Carrying a lower bound's operators from one molecule to another: one N=O bond and three lone pairs of nitrosomethane with its C–N–O angle at 180°

Nitrosomethane (CH₃NO, SMILES CN=O), with its C–N–O angle set to 180°. Its heavy atoms lie in the xy plane. Bond lengths in Å: N–O 1.21. We keep 10 electrons in 7 localized RHF/cc-pVDZ orbitals, and freeze the other 14. Filled in the mean field: 1 = σ(N–O), 2 = s(O), 3 = πz(N–O), 4 = p(O), 5 = p(N). Empty: 6 = πz*(N–O), 7 = σ*(N–O).

Let a_p and b_p remove an up and a down electron from orbital p, and E_pq = a_p†a_q + b_p†b_q. Then H = Σ h_pq E_pq + ½ Σ (pq|rs) (E_pq E_rs − δ_qr E_ps) is defined by these rounded integrals, with h_pq = h_qp and (pq|rs) = (qp|rs) = (rs|pq). Any others are set to zero. That can drop small repulsion integrals. With that and the rounding, this H is only a model of the active space. Energies are in millihartree.
h11 = −6733, h22 = −6028, h33 = −5455, h44 = −5816, h55 = −4498, h66 = −4981, h77 = −5355, h12 = −390, h14 = 7, h15 = 5, h17 = 485, h24 = 2, h25 = −1, h27 = 241, h36 = 535, h45 = −211, h47 = −1, h57 = 9
(11|11) = 894, (11|22) = 552, (11|33) = 632, (11|44) = 640, (11|55) = 572, (11|66) = 616, (11|77) = 814, (22|22) = 872, (22|33) = 580, (22|44) = 757, (22|55) = 322, (22|66) = 507, (22|77) = 603, (33|33) = 585, (33|44) = 588, (33|55) = 453, (33|66) = 559, (33|77) = 621, (44|44) = 810, (44|55) = 367, (44|66) = 514, (44|77) = 652, (55|55) = 688, (55|66) = 549, (55|77) = 565, (66|66) = 614, (66|77) = 627, (77|77) = 807
(12|12) = 19, (13|13) = 69, (14|14) = 47, (15|15) = 43, (16|16) = 30, (17|17) = 201, (23|23) = 71, (24|24) = 131, (25|25) = 2, (26|26) = 59, (27|27) = 54, (34|34) = 25, (35|35) = 13, (36|36) = 177, (37|37) = 34, (45|45) = 4, (46|46) = 16, (47|47) = 37, (56|56) = 23, (57|57) = 35, (67|67) = 45
(11|12) = 31, (11|17) = −21, (11|27) = −86, (11|36) = −16, (11|45) = 25, (22|17) = −159, (22|27) = 63, (22|36) = −205, (22|45) = −4, (33|12) = 25, (33|17) = −53, (33|27) = −37, (33|36) = −68, (33|45) = 9, (44|12) = 39, (44|17) = −165, (44|27) = −14, (44|36) = −171, (44|45) = 6, (55|12) = −8, (55|15) = −3, (55|17) = 130, (55|27) = −61, (55|36) = 129, (55|45) = 5, (66|12) = 6, (66|17) = 28, (66|27) = −44, (66|36) = 30, (66|45) = 3, (77|12) = 20, (77|17) = −33, (77|27) = −63, (77|36) = −30, (77|45) = 14
(12|17) = −34, (12|27) = −22, (12|36) = −22, (12|45) = 3, (13|16) = 8, (13|23) = 33, (13|26) = −34, (13|37) = −6, (13|67) = 49, (14|15) = 22, (14|24) = 46, (14|25) = −2, (14|47) = −36, (14|57) = 11, (15|24) = 16, (15|25) = −7, (15|47) = −6, (15|57) = 36, (16|23) = −15, (16|26) = 5, (16|37) = 30, (16|67) = 12, (17|27) = −15, (17|36) = 146, (17|45) = 2, (23|26) = −63, (23|37) = −20, (23|67) = 17, (24|25) = −8, (24|47) = −32, (24|57) = 5, (25|57) = −7, (26|37) = 10, (26|67) = −21, (27|36) = −25, (27|45) = −6, (34|35) = 3, (34|46) = −19, (34|56) = 2, (35|56) = 17, (46|56) = −2

E₀ is the lowest energy of this finite-basis H for 10 electrons with total spin 0. ⟨H⟩ is linear in the moments γ_pq = ⟨E_pq⟩ and Γ(pq|rs) = ⟨E_pq E_rs⟩ − δ_qr γ_ps, the spin-free one- and two-electron reduced density matrices (RDMs). As H is real, we can take the state to be real, with γ_pq = γ_qp and Γ(pq|rs) = Γ(rs|pq) = Γ(qp|sr). Minimizing ⟨H⟩ over all values of the moments that meet a chosen set of necessary conditions is a semidefinite program, and gives a lower bound (the variational 2-RDM method, or bootstrap).

Our operators are the excitations E_pq, the triplet excitations M_pq = √6 b_p†a_q, the singlet pairs S_pq = b_q a_p + b_p a_q, the triplet pairs T_pq = √6 a_q a_p, the hole pairs S† and T†, and c_p = √2 a_p and c†. The square roots only clear fractions. Averaging a state over all directions of its spin leaves γ and Γ unchanged, so we always do so, for trial states too. Then γ and Γ determine the averages of our operators' products. Normal ordering gives
⟨E_pq†E_rs⟩ = δ_pr γ_qs + Γ(qp|rs)
⟨M_pq†M_rs⟩ = 3δ_pr γ_qs − Γ(qp|rs) − 2Γ(qs|rp)
⟨T_pq†T_rs⟩ = Γ(pr|qs) − Γ(ps|qr)
For holes, add 2δ_pq w_rs + 2δ_rs w_pq − δ_ps w_rq − δ_rq w_ps to each Γ(pq|rs), where w = δ − γ.

The N-representability conditions that we impose are:
- Sum rules, two for the number of electrons and one for the total spin: Σ γ_pp = 10, Σ_r Γ(pq|rr) = 9γ_pq and Σ_r Γ(pr|rq) = −3γ_pq.
- Box bounds: 0 ≤ γ_pp ≤ 2, 0 ≤ Γ(pp|qq) ≤ 4, and any other γ is within ±1 and Γ within ±2.
- ⟨A†A⟩ ≥ 0 for each single operator A above.
- The square O†O has ⟨O†O⟩ ≥ 0 for every real combination O of the operators in a chosen basis, so that their moment matrix ⟨A†B⟩ is positive semidefinite. It has a block for each type of operator, and the constant 1 counts as type E. Complete blocks give the P (S, T), Q (S†, T†) and G (E, M) conditions.

This H is small enough to diagonalize, so we do that first. To make a trial state, we take the main kets of the exact lowest state, and optimize and round their amplitudes. This trial state, which we don't normalize, gives an upper bound. In its kets, pq creates the singlet pair a_p†b_q† + a_q†b_p†, and pp creates a_p†b_p†.
ψ = 200|11 22 33 44 55⟩ − 37|11 22 44 55 66⟩ − 13|11 22 33 44 66⟩ − 13|22 33 44 55 77⟩ − 10|11 22 33 45 66⟩ + 8|11 22 36 44 55⟩ − 8|17 22 36 44 55⟩ − 5|11 22 33 55 66⟩ − 5|11 33 44 55 66⟩ + 5|13 22 44 55 67⟩ − 4|11 22 33 55 77⟩ + 4|11 27 36 44 55⟩ − 4|11 33 44 55 77⟩ + 4|22 44 55 66 77⟩ − 3|11 22 33 44 77⟩ − 3|11 22 44 55 77⟩ − 2|11 22 33 44 57⟩ − 2|12 33 44 55 77⟩ + 2|17 22 44 55 66⟩ − 2|22 33 44 55 66⟩ + |12 44 55 66 77⟩ − |17 22 33 44 66⟩
Its energy is U ≈ −32290.321, and its correlation energy, counted from its first ket, is 83. The orbitals hold 1.98, 2.00, 1.92, 1.99, 1.99, 0.10 and 0.03 electrons, each rounded separately. By the gap we mean U minus the lower bound, and by a gain or loss a rise or fall of the lower bound. We also solve with complete blocks beforehand, and use that bound and E₀ to judge our progress and decide when to stop.

We start from 49 operators, and add 38 by a quick search that, after each solve, takes the candidate with the highest estimated gain per operator. That gives this basis:
Complete blocks: S, T
Block E: E11, E12, E17, E22, E27, E36, E44, E45, E55, E63, E66
Block M: M11, M21, M45, M55
Block S†: all but S13†, S14†, S15†, S24†, S25†, S34†, S35†, S37†, S46†, S47†, S56†, S57† and S67†
Block T†: T12†, T34†, T35†, T36†, T45†, T56†
Block c†: c1†, c2†
The bound is then −32618.

At each step we look for single operators or small groups that would rule out the current minimizer, and shortlist them, mainly by cheap estimates that use ψ. We try each candidate by solving again, and keep the one that raises the bound most per operator. Those that we show or work through are picked afterwards: the winner, and a sample that favours large gains and violations. Choices are made before rounding, and ties or very near ties are broken arbitrarily. Gains, losses and computed bounds follow from the rounded gaps, so a very small gain or loss shows as zero. Moments, matrix entries, weights and other diagnostics are each rounded from unrounded values, so they can disagree in the last digits, or show as zero when small. Numbers are computed in floating point unless they are called proved. Proved bounds are rounded outwards, and the windows between them come from the printed numbers, as do percentages. By the minimizer we mean the optimal moments, taken near their analytic centre if they aren't unique.

In tables, O combines the new operators, and perhaps some already in the basis, so that its square has a negative average at the minimizer.

Steps 1 to 10, showing only what we keep:
step | gap | add | O | ⟨O†O⟩ | in ψ | gain
1 | 328 | S13† | S13† + S16† | −1.4 | 0.03 | 42
2 | 286.2 | E71 | E45 − 0.5 E22 + 0.4 E55 + 0.4 E71 | −0.16 | 0.36 | 36.6
3 | 249.6 | S37† | S13† − 0.9 S37† | −0.46 | 0.054 | 31.2
4 | 218.4 | T17† | T17† + T45† | −2.5 | <0.01 | 23.1
5 | 195.3 | E54 | E12 − E54 | −3.6 | 0.04 | 22.9
6 | 172.4 | M17 | M17 − 0.9 M55 | −1.5 | 0.04 | 20.9
7 | 151.5 | M44 | M21 − M44 | −1.5 | 0.02 | 31.4
8 | 120.1 | S67† | S13† + 0.3 S67† | −0.16 | 0.084 | 15.1
9 | 105.0 | M27 | M27 + 0.7 M44 | −0.66 | 0.010 | 11.7
10 | 93.3 | S47† | S17† − 0.9 S47† | −1.4 | 0.03 | 11.9

The dual solution is a certificate: it writes ⟨H⟩ as the bound plus nonnegative terms, such as weighted squares. A term's slack is its value in ψ, so the slacks add up to the gap and show where the bound, or ψ, falls short. In a tight certificate, an operator's square can therefore have a large weight only if the operator nearly annihilates ψ. A certificate's split into squares isn't unique, so squares that we quote in different places can come from different splits. If a square averages to −v at the minimizer, forcing it up to zero should raise the bound by about kv²/2, where k is its stiffness. A new operator often gains more than that, since it allows other squares too. One extra solve gives the stiffness of every square: 1/k = gᵀ(∇²Φ)⁻¹g, where g is the gradient of that average with respect to the independent moments, and Φ = −μ Σ log det is the interior-point solver's barrier, summed over the blocks and scalar inequalities, at the central path's point with μ = gap/200. These estimates can be a poor guide, so we leave them out at steps where box bounds account for much of the gap, and out of a step's table, or its set of worked examples, if that has an estimate far above the gap.

Step 11. The gap is 81.4. We try 27 candidates, and show 10.
Terms with most slack, taking at most one from each block: the square of E17 + 0.8 E55 + 0.66 E36 − 0.45 E22 + … with weight 212 has 12; the square of S47 − 0.96 S15 + 0.61 S24 + 0.45 S77 + … with weight 3.7 has 12; the square of S22† + 0.38 S11† + 0.36 S55† + 0.24 S33† + … with weight 68 has 5.
add | lowest eigenvector of the enlarged matrix | eigenvalue −v | eigenvector's square in ψ | k | kv²/2 | gain
E15 | 0.7 E15 − 0.4 E55 + 0.4 E12 + 0.3 E44 + … | −3.0 | 0.13 | 1.6 | 7.2 | 8.5
E33 | 0.6 E33 − 0.5 E12 + 0.3 E54 + 0.3 E45 + … | −0.27 | 0.10 | 90 | 3.3 | 7.1
M14, M54 | 0.6 M54 − 0.6 M14 + 0.5 M21 − 0.06 M55 + … | −5.4 | 0.03 | 0.37 | 5.4 | 11.2
M51 | 0.7 M51 + 0.6 M55 + 0.3 M21 − 0.2 M11 + … | −5.1 | 0.03 | 1.1 | 14 | 7.6
M52 | 0.7 M52 + 0.6 M45 − 0.4 M11 − 0.06 M17 + … | −2.9 | 0.03 | 0.60 | 2.5 | 1.4
M54 | 0.7 M21 + 0.7 M54 + 0.1 M17 + 0.07 M44 + … | −2.8 | 0.01 | 3.2 | 13 | 9.1
S15† | 0.7 S15† − 0.7 S55† + 0.06 S12† − 0.05 S11† + … | −3.2 | <0.01 | 4.5 | 23 | 12.6
T24† | 0.7 T24† − 0.5 T36† + 0.4 T12† − 0.3 T45† + … | −3.2 | <0.01 | 0.22 | 1.1 | 0.1
T25† | 0.7 T25† − 0.6 T45† − 0.3 T36† − 0.1 T12† + … | −3.1 | <0.01 | 0.27 | 1.3 | 0.3
T46† | 0.7 T46† + 0.7 T35† − 0.2 T56† − 0.06 T34† | −1.0 | <0.01 | 15 | 7.5 | 8.2
We keep S15†, which puts a singlet pair into σ(N–O) and p(N). Since S15† puts an electron into the nearly full p(N), it nearly annihilates ψ, and its square averages to about 0 there. The new certificate has S15† in the square of S15† − 0.21 S47† − 0.03 S77† − 0.022 S55† − 0.004 S11† + …, with weight 96, and its cross terms with S15† supply all of the coefficient 10 of γ15 in ⟨H⟩.

Steps 12 to 26, showing only what we keep:
step | gap | add | O | ⟨O†O⟩ | in ψ | gain
12 | 68.8 | M54 | M21 + M54 | −5.8 | 0.04 | 10.0
13 | 58.8 | T46† | T35† + T46† | −2.1 | <0.01 | 8.4
14 | 50.4 | M36 | M36 − 0.7 M54 | −0.41 | 0.21 | 6.0
15 | 44.4 | M63 | M36 − 0.5 M54 − 0.2 M63 | −0.14 | 0.013 | 4.6
16 | 39.8 | M33 | M33 − 0.7 M45 − 0.7 M54 | −0.82 | 0.055 | 4.8
17 | 35.0 | S57† | S27† + S57† | −1.5 | 0.02 | 3.7
18 | 31.3 | T27† | T27† + T45† | −1.2 | <0.01 | 2.6
19 | 28.72 | E72 | E27 − 0.4 E12 − 0.4 E36 − 0.15 E63 − 0.07 E71 + 0.07 E72 | −0.0060 | 0.012 | 3.14
20 | 25.58 | E21 | E21 − 0.5 E45 + 0.4 E44 − 0.4 E55 | −0.054 | 0.0052 | 2.34
21 | 23.24 | S14† | S14† − S44† | −1.3 | <0.01 | 1.85
22 | 21.39 | S24† | S24† + S44† | −0.63 | 0.004 | 1.80
23 | 19.59 | S25† | S25† − 0.9 S45† | −0.44 | 0.008 | 1.36
24 | 18.23 | M66 | M55 + 0.7 M33 − 0.6 M54 + 0.5 M66 | −0.019 | 0.0089 | 1.04
25 | 17.19 | T15† | T15† − T17† | −0.62 | 0.004 | 0.52
26 | 16.67 | 1 | E21 + 0.33 E44 + 0.27 E11 + 0.2 E54 − 0.07 E55 − 1.06 | −0.00068 | 0.0025 | 0.36

With 26 operators added, the gap is 16.31. We stop here, after trying two more steps and undoing them, because they gain little per operator. The first one's best candidate, M71, would gain only 0.19. The gap misses our target of 11.33 by a factor of about 1.44, so we loosen our target for the next molecule by that factor. We try removing each operator in turn, and drop 38 that add little. We keep these, with a gap of 17.42:
Block E: 1, E11, E17, E21, E22, E27, E36, E44, E45, E54, E55, E63, E66, E71, E72
Block M: M11, M17, M21, M33, M36, M44, M45, M54, M55, M63, M66
Block S: S11, S17, S22, S27, S33, S44, S45, S47, S55, S57, S66, S77
Block S†: all but S34†, S35†, S46† and S56†
Block T: T15, T17, T27
Block T†: T12†, T15†, T17†, T27†, T34†, T35†, T36†, T45†, T46†, T56†

The sum-of-squares certificate for the conditions that we chose, rounded to rational numbers and verified in exact arithmetic, proves E₀ ≥ −32307.74. These are some of its main squares:
weight | operator | slack
530 | E17 + 0.22 E55 + 0.18 E36 − 0.19 + … | 1.4
263 | S13† + 0.44 S23† − 0.14 S26† + 0.13 S67† + … | 1.2
215 | E36 − 0.52 E44 + 0.52 E55 + 0.73 + … | 1.5
35 | M36 + 0.44 M45 − 0.42 M21 − 0.3 M66 + … | 0.3
Since E17 puts an electron into the nearly full σ(N–O), it nearly annihilates ψ, and its square averages to only 0.030 there.
The operator S13† + 3.4 S23† puts an electron into the combination of orbitals φ1 + 3.4φ2 (where φ_p is orbital p), which already holds 2.00 electrons. So its square averages to only 0.0012 in ψ, against 0.016 for S13† alone.
To see why E55 and E44 go together, note that E55|11 22 33 44 55⟩ = E44|11 22 33 44 55⟩. So this ket of ψ is annihilated by E55 − E44. Its square averages to 0.021 in ψ, against 4.0 for E55 alone.

With the trial state, we have proved −32307.74 ≤ E₀ ≤ −32290.32, a window of 17.42, or 21% of ψ's correlation energy. Our earlier diagonalization gave E₀ ≈ −32291.78, so the lower bound is off by 15.96 and the upper by 1.46.

The next molecule: Thionyl imide (HNOS, SMILES N=S=O). It lies in the xy plane. Bond lengths in Å: N–S 1.52; S–O 1.44. We keep 10 electrons in 7 localized RHF/6-31G orbitals, and freeze the other 22. Filled in the mean field: 1 = σ(S–O), 2 = s(O), 3 = pz(O), 4 = p(O), 5 = πz(N–S). Empty: 6 = πz*(N–S–O), 7 = σ*(S–O). We choose molecules whose active orbitals, when localized, have the same pattern of σ and π bonds, if any. We number each one's orbitals to match the last as well as we can, by their integrals and mean-field density, and carry each operator over by those numbers. H now has these integrals:
h11 = −5948, h22 = −5799, h33 = −5126, h44 = −5424, h55 = −3137, h66 = −3457, h77 = −4307, h12 = −490, h14 = −14, h17 = 906, h24 = −13, h27 = 87, h35 = −211, h36 = −909, h47 = −78, h56 = 336
(11|11) = 781, (11|22) = 553, (11|33) = 579, (11|44) = 612, (11|55) = 326, (11|66) = 401, (11|77) = 618, (22|22) = 846, (22|33) = 641, (22|44) = 712, (22|55) = 230, (22|66) = 347, (22|77) = 508, (33|33) = 611, (33|44) = 604, (33|55) = 279, (33|66) = 374, (33|77) = 502, (44|44) = 734, (44|55) = 255, (44|66) = 353, (44|77) = 528, (55|55) = 454, (55|66) = 417, (55|77) = 326, (66|66) = 426, (66|77) = 386, (77|77) = 544
(12|12) = 27, (13|13) = 54, (14|14) = 53, (15|15) = 9, (16|16) = 12, (17|17) = 152, (23|23) = 101, (24|24) = 122, (26|26) = 30, (27|27) = 46, (34|34) = 31, (35|35) = 24, (36|36) = 106, (37|37) = 23, (46|46) = 8, (47|47) = 25, (56|56) = 128, (57|57) = 11, (67|67) = 19
(11|12) = 51, (11|17) = −112, (11|27) = −64, (11|35) = 39, (11|36) = 99, (11|47) = 9, (11|56) = −73, (22|17) = −173, (22|27) = 62, (22|35) = 6, (22|36) = 198, (22|47) = 14, (22|56) = −44, (33|12) = 40, (33|17) = −132, (33|27) = −10, (33|35) = 13, (33|36) = 152, (33|47) = 10, (33|56) = −41, (44|12) = 46, (44|17) = −167, (44|35) = 13, (44|36) = 163, (44|47) = 13, (44|56) = −42, (55|14) = 10, (55|17) = 47, (55|24) = 6, (55|27) = −30, (55|35) = −17, (55|36) = −70, (55|56) = 57, (66|12) = 7, (66|27) = −26, (66|35) = −6, (66|36) = −16, (66|56) = 27, (77|12) = 28, (77|17) = −83, (77|27) = −40, (77|35) = 28, (77|36) = 73, (77|47) = 7, (77|56) = −59
(12|17) = −34, (12|27) = −25, (12|36) = 19, (13|15) = 13, (13|16) = 7, (13|23) = 42, (13|26) = 24, (13|37) = −16, (13|57) = 12, (13|67) = −26, (14|24) = 48, (14|47) = −25, (14|56) = 7, (15|16) = −6, (15|57) = 9, (15|67) = −10, (16|23) = 13, (16|37) = −15, (16|57) = −7, (17|27) = −6, (17|35) = 13, (17|36) = −93, (17|47) = −6, (17|56) = −12, (23|25) = −6, (23|26) = 54, (23|37) = −13, (23|67) = −13, (24|47) = −18, (26|67) = −10, (27|35) = −8, (27|36) = 13, (27|56) = 9, (34|46) = 14, (35|56) = −53, (36|56) = −27, (57|67) = −11

As before, we first diagonalize H, solve with complete blocks, and make a trial state:
ψ = 200|11 22 33 44 55⟩ − 40|11 22 33 44 66⟩ − 30|11 22 44 55 66⟩ − 24|11 22 35 44 66⟩ − 14|11 22 36 44 55⟩ − 12|22 33 44 55 77⟩ + 9|17 22 36 44 55⟩ − 6|11 22 33 44 56⟩ + 5|17 22 44 55 66⟩ − 4|11 27 36 44 55⟩ − 4|11 33 44 55 77⟩ − 3|11 22 33 55 77⟩ − 3|11 22 44 55 77⟩ − 3|12 33 44 55 77⟩ − 3|13 22 44 55 67⟩ + 3|17 22 35 44 66⟩ + 3|22 33 44 66 77⟩ − 2|11 27 33 44 56⟩ − 2|11 27 44 55 66⟩ − 2|11 33 44 55 66⟩ − 2|17 22 33 44 55⟩ + 2|17 22 33 44 56⟩ − 2|17 22 33 44 66⟩ + 2|22 44 55 66 77⟩ − |11 27 35 44 66⟩ + |22 35 44 66 77⟩
Its energy is U ≈ −29198.988, and its correlation energy, counted from its first ket, is 79. The orbitals hold 1.98, 2.00, 1.91, 2.00, 1.90, 0.19 and 0.02 electrons.

With the same 75 operators, the bound is −31126 and the gap is 1927. This is what removing some of them would lose, for the last H and for this one:
operator | loss before | loss now
E36 | 195.4 | 120
E45 | 8.13 | 0
S33 | 3.41 | 1
S55 | 2.93 | 0
S14† | 3.81 | 24
S44† | 536 | 517
T27 | 0.53 | 0
T17† | 145.7 | 44
T46† | 1.58 | 6

Steps 1 to 8, showing only what we keep:
step | gap | add | O | ⟨O†O⟩ | in ψ | gain
1 | 1927 | M56 | M55 − M56 | −12 | 0.3 | 1016
2 | 911 | E53 | E53 + 0.7 E17 − 0.7 E27 | −5.3 | 0.13 | 278
3 | 633 | S56† | S11† − S56† | −8.0 | 0.02 | 160
4 | 473 | S35† | S22† − S35† | −8.0 | 0.06 | 141
5 | 332 | E47 | E17 − E47 | −4.0 | 0.03 | 120
6 | 212.1 | E56 | E27 + E56 | −3.9 | 0.11 | 104.9
7 | 107.2 | S46† | S15† + S46† | −8.0 | <0.01 | 28.9
8 | 78.3 | T16† | T16† + T45† | −8.0 | 0.04 | 28.4

Step 9. The gap is 49.9. We try 27 candidates, and show 12.
Slack in each block or other part of the certificate, leaving out any that rounds to zero: box bounds 24, single operators 1, E 12, M 3, S 1, S† 8, T† 1.
Terms with most slack: 12(2 − Γ(25|54)) has 24; the square of E66 − 0.96 E53 + 0.88 E56 − 1.89 + … with weight 34 has 7.
(a) The minimizer has Γ(25|54) = 2 (0.00 in ψ; coefficient 0 in ⟨H⟩) and Γ(24|55) = −1.96 (0.00 in ψ; coefficient 12 in ⟨H⟩, counting every term with this moment). For A = T25† and B = T45†,
⟨A†A⟩ = 6 − 3γ22 − 3γ55 + Γ(22|55) − Γ(25|52) = 0.00
⟨A†B⟩ = −3γ24 + Γ(24|55) − Γ(25|54) = −4.08, ⟨B†B⟩ = 6 − 3γ44 − 3γ55 + Γ(44|55) − Γ(45|54) = 0.01
So O = A + B has ⟨O†O⟩ = −8.2, against less than 0.01 in ψ.
Adding T25† would constrain Γ(25|54), whose box-bound term has slack 24. It gains 24.3.
(b) The minimizer has Γ(25|54) = 2 (0.00 in ψ; coefficient 0 in ⟨H⟩), γ55 = 1.85, Γ(25|52) = −1.84 and Γ(45|54) = −1.84. For O = E25 − E45,
⟨O†O⟩ = [γ55 + Γ(25|52)] + [γ55 + Γ(45|54)] − 2Γ(25|54) = 0.01 + 0.01 − 4.00 = −3.98, against less than 0.01 in ψ.
Adding E25 would constrain Γ(25|54), whose box-bound term has slack 24. It gains 23.9.
(c) The minimizer has γ22 = 1.99, Γ(22|44) = 3.97, Γ(24|42) = −1.99, Γ(24|55) = −1.96 and Γ(55|55) = 1.81. For O = M42 + M55,
⟨O†O⟩ = [3γ22 − 2Γ(22|44) − Γ(24|42)] + [3γ55 − 3Γ(55|55)] − 2[Γ(24|55) + 2Γ(25|54)] = 0.02 + 0.12 − 4.08 = −3.94, against 0.09 in ψ.
Adding M42 would constrain Γ(25|54), whose box-bound term has slack 24. It gains 23.9.
Gains from other candidates: E42 → 24.1; M14 → 0.3; M24 → 23.8; M25 → 22.4; M52 → 18.2; M65 → 6.1; S56 → 3.4; T26 and T46 → 0.0; T26† → 0.1.
We keep T25†, which puts a triplet pair into s(O) and πz(N–S). The new certificate has T25† in the square of T45† + 0.44 T15† + 0.17 T25†, with weight 17, and its cross terms with T25† supply 6.0 of the coefficient 12 of Γ(24|55) in ⟨H⟩.

Step 10. The gap is 25.55. We try 24 candidates, and show 9.
Slack by part: single operators 0.7, E 11.4, M 3.4, S 1.3, S† 7.9, T† 0.9.
(a) The minimizer has Γ(56|66) = −0.063 (−0.01 in ψ; coefficient 54 in ⟨H⟩), Γ(56|56) = −0.45 (−0.36 in ψ; coefficient 128 in ⟨H⟩), Γ(66|66) = 0.205 (0.17 in ψ), γ55 = 1.85, γ56 = −0.11, γ66 = 0.250, Γ(55|66) = 0.22 and Γ(56|65) = −0.11. For O = M56 − 0.9 M66 − 0.3 M65,
⟨O†O⟩ = [3γ66 − 2Γ(55|66) − Γ(56|65)] + 0.81[3γ66 − 3Γ(66|66)] + 0.09[3γ55 − 2Γ(55|66) − Γ(56|65)] + 5.4Γ(56|66) + 1.8Γ(56|56) + 0.54[3γ56 − 3Γ(56|66)] = 0.42 + 0.11 + 0.47 − 0.34 − 0.81 − 0.08 = −0.23, against 0.067 in ψ.
Adding M65 would give the enlarged matrix the lowest eigenvalue −0.19, whose eigenvector's square has stiffness 290, which suggests a gain of 5.2. It gains 5.99.
(b) The minimizer has Γ(27|56) = −0.18 (−0.04 in ψ; coefficient 18 in ⟨H⟩) and Γ(17|56) = 0.18 (0.04 in ψ; coefficient −24 in ⟨H⟩). For A = E56, B = E27, C = E17 and D = E65,
⟨A†A⟩ = γ66 + Γ(56|65) = 0.14
⟨A†B⟩ = Γ(27|65) = −0.011, ⟨B†B⟩ = γ77 + Γ(27|72) = 0.01
⟨A†C⟩ = Γ(17|65) = 0.023, ⟨B†C⟩ = Γ(17|72) = −0.015, ⟨C†C⟩ = γ77 + Γ(17|71) = 0.04
⟨A†D⟩ = Γ(56|56) = −0.45, ⟨B†D⟩ = Γ(27|56) = −0.18, ⟨C†D⟩ = Γ(17|56) = 0.18, ⟨D†D⟩ = γ55 + Γ(56|65) = 1.74
So O = A + 0.9B − 0.8C + 0.4D has ⟨O†O⟩ = −0.19, against 0.075 in ψ.
Adding E65 would give eigenvalue −0.15 and stiffness 56, so we expect 0.63. It gains 10.12.
Gains from other candidates: E15 → 0.62; E35 → 4.62; M14 → 0.52; M24 → 0.01; M53 → 1.02; S56 → 3.27; T37† → 1.44.
We keep E65, which moves an electron from πz(N–S) to πz*(N–S–O). Note that E56|11 22 33 44 66⟩ = E65|11 22 33 44 55⟩. These kets have amplitudes −40 and 200 in ψ, so they cancel in E56 + 0.2 E65. Its square averages to 0.033 in ψ, against 0.10 for E56 alone. The new certificate has E65 in the square of E56 + 0.73 E66 − 0.71 E36 + 0.3 E65 + …, with weight 73, and its cross terms with E65 supply 44 of the coefficient 128 of Γ(56|56) in ⟨H⟩.

With 10 operators added, the gap is 15.43. We stop here to keep the program small. The gap misses both our original target of 6.37 and the loosened one of 9.17. We try removing each operator in turn, and drop 14 that add little. We keep these, with a gap of 16.33:
Block E: 1, E11, E17, E21, E22, E27, E36, E44, E47, E53, E55, E56, E63, E65, E66, E71, E72
Block M: M17, M33, M36, M44, M55, M56, M66
Block S: S11, S17, S27, S33, S47, S55, S66, S77
Block S†: all but S34†
Block T†: all but T13†, T14†, T23†, T24†, T26†, T37†, T47†, T57† and T67†

The sum-of-squares certificate for the conditions that we chose, rounded to rational numbers and verified in exact arithmetic, proves E₀ ≥ −29215.32. These are some of its main squares:
weight | operator | slack
496 | E17 + 0.26 E55 + 0.2 E66 − 0.49 + … | 0.8
189 | E27 − 0.23 E55 + 0.22 E22 + 0.16 E36 + … | 0.7
114 | E36 + 0.38 E44 + 0.38 E22 − 1.05 + … | 0.7
50 | M55 + 0.77 M66 + 0.73 M33 + 0.26 M17 + … | 0.7
The sum M33 + M55 + M66 is √6 times the spin-lowering operator of pz(O), πz(N–S) and πz*(N–S–O) together, whose spins largely cancel: its square averages to 0.0048 in ψ, against 0.087 for M55 alone.

With the trial state, we have proved −29215.32 ≤ E₀ ≤ −29198.98, a window of 16.34, or 21% of ψ's correlation energy. Our earlier diagonalization gave E₀ ≈ −29199.90, so the lower bound is off by 15.42 and the upper by 0.92.

Here is a summary, with the gap that each H has if we give it the final basis, or complete blocks:
molecule | gap at first | added | dropped | kept | gap then | with the final basis | with complete blocks
1 | 328 | 26 | 38 | 75 | 17.42 | 500 | 5.70
2 | 1927 | 10 | 14 | 71 | 16.33 | 16.33 | 3.09